Rydberg blockade on a 10-site fragment of the face-centred cubic lattice, at detuning Δ = 1

Among 10 atoms, the blockaded pairs are 1–3, 1–4, 2–4, 3–4, 4–5, 4–6, 5–6, 5–7, 6–7, 7–8, 7–9, 7–10, 8–10. No such pair may be doubly excited. In units of half the Rabi frequency, H = −Σ σˣᵢ − Δk on the allowed configurations, where k counts excited atoms and Δ = 1. Bound the lowest energy E₀.

Bounds, including those on Hψ/ψ, ⟨k⟩ and the cliques' levels, are rounded outwards (lower ones down, upper ones up). Widths come from the printed bounds.

Keeping the blockade only inside the cliques {1,3}, {2}, {4,5,6}, {7,8,10}, {9} enlarges the space, which can only lower the energy. Each clique is then a superatom whose drive grows as √size, with lowest level −(1 + √(1 + 4×3))/2 > −2.303, −(1 + √(1 + 4×2))/2 = −2 and −(1 + √(1 + 4×1))/2 > −1.619, so E₀ ≥ −2×2.303 − 2 − 2×1.619 = −9.844.

Off-diagonal elements are ≤ 0, so E₀ ≥ min Hψ/ψ for any ψ > 0 (Barta). The N(k) configurations with k excitations leave at most F(k) atoms free to be excited. Take ψ = 1ᵏ. Then Hψ/ψ (last column) is lowest for an excited set that leaves the most free:
k | N | such a set | its free atoms | F | −k − k − F ≥
0 | 1 | {} | {1…10} | 10 | −10
1 | 10 | {2} | {1,3,5…10} | 8 | −10
2 | 32 | {1,2} | {5…10} | 6 | −10
3 | 42 | {1,2,9} | {5,6,8,10} | 4 | −10
4 | 28 | {1,2,5,9} | {8,10} | 2 | −10
5 | 8 | {1,2,5,8,9} | {} | 0 | −10
So this ψ gives E₀ ≥ −10.00. From above, ψ = 1.3ᵏ weights the rows by N×1.69ᵏ ≈ 1, 16.9, 91.4, 203, 228, 110. The unrounded weights give ⟨k⟩ ≥ 3.492, so E₀ ≤ −(1 + 2/1.3)⟨k⟩ ≤ −8.86.

Now let ψ be any function of k. Barta gives E₀ ≥ −10 if every ratio r(k) = ψ(k+1)/ψ(k) has F(k)r(k) ≤ 10 − k − k/r(k−1). Rounding each down:
  r(0) = 10/10 → 1
  r(1) = (10 − 1 − 1/1)/8 → 1
  r(2) = (10 − 2 − 2/1)/6 → 1
  r(3) = (10 − 3 − 3/1)/4 → 1
  r(4) = (10 − 4 − 4/1)/2 → 1
and finally 10 − 5 − 5/1 ≈ 0 ≥ 0. This is a tridiagonal eigenproblem with squared off-diagonals (k+1)F(k) = 10, 16, 18, 16, 10. Rayleigh's upper bound replaces F(k) by its mean (k+1)N(k+1)/N(k), giving 10, 2²×32/10 ≈ 12.8, 3²×42/32 ≈ 11.8, 4²×28/42 ≈ 10.7, 5²×8/28 ≈ 7.14.

Or each excited atom brings its own factor:
atoms | neighbours | factor | true occupation ≈
2, 9 | 2: {4} | 1.43 | 0.72
1, 3, 8, 10 | 1: {3,4} | 1 | 0.33
5, 6 | 5: {4,6,7} | 1 | 0.33
4, 7 | 4: {1,2,3,5,6} | 0.27 | 0.002
Of the 121 configurations, none is worse than the first of these three:
  {4,7} excited, none free: −2 − 2/0.27 ≥ −9.408
  none excited, all free: −6×1 − 2×1.43 − 2×0.27 ≥ −9.400
  {2} excited, {1,3,5…10} free: −1 − 1/1.43 − 6×1 − 0.27 − 1.43 ≥ −9.400
So E₀ ≥ −9.408, against −10.00 with one factor.

Barta's and Rayleigh's bounds, each optimized separately, with parameters counted after symmetry and widths relative to the 4.25006 that driving provably gains below −5:
  ψ(k), from the two tridiagonal eigenvalues (5 parameters): [−10.0000, −8.8798], 26%
  a factor per excited atom (4 parameters): [−9.3993, −9.2496], 3.5%
  × a function of k (8 parameters): [−9.2898, −9.2498], 0.94%
  × a factor per free atom (10 parameters): [−9.2571, −9.2500], 0.17%
  × second-neighbour pair factors (13 parameters): [−9.25047, −9.25006], 0.0096%
  eigenvector (all 121 configurations): [−9.25007, −9.25006]

Eigenvectors also give E₀ ≥ −8.4221 at Δ = 0.75 and −10.1309 at 1.25. By concavity in Δ, the ground state's ⟨k⟩ lies between 4(9.25006 − 8.4221) = 3.31184 and 4(10.1309 − 9.25006) = 3.52336.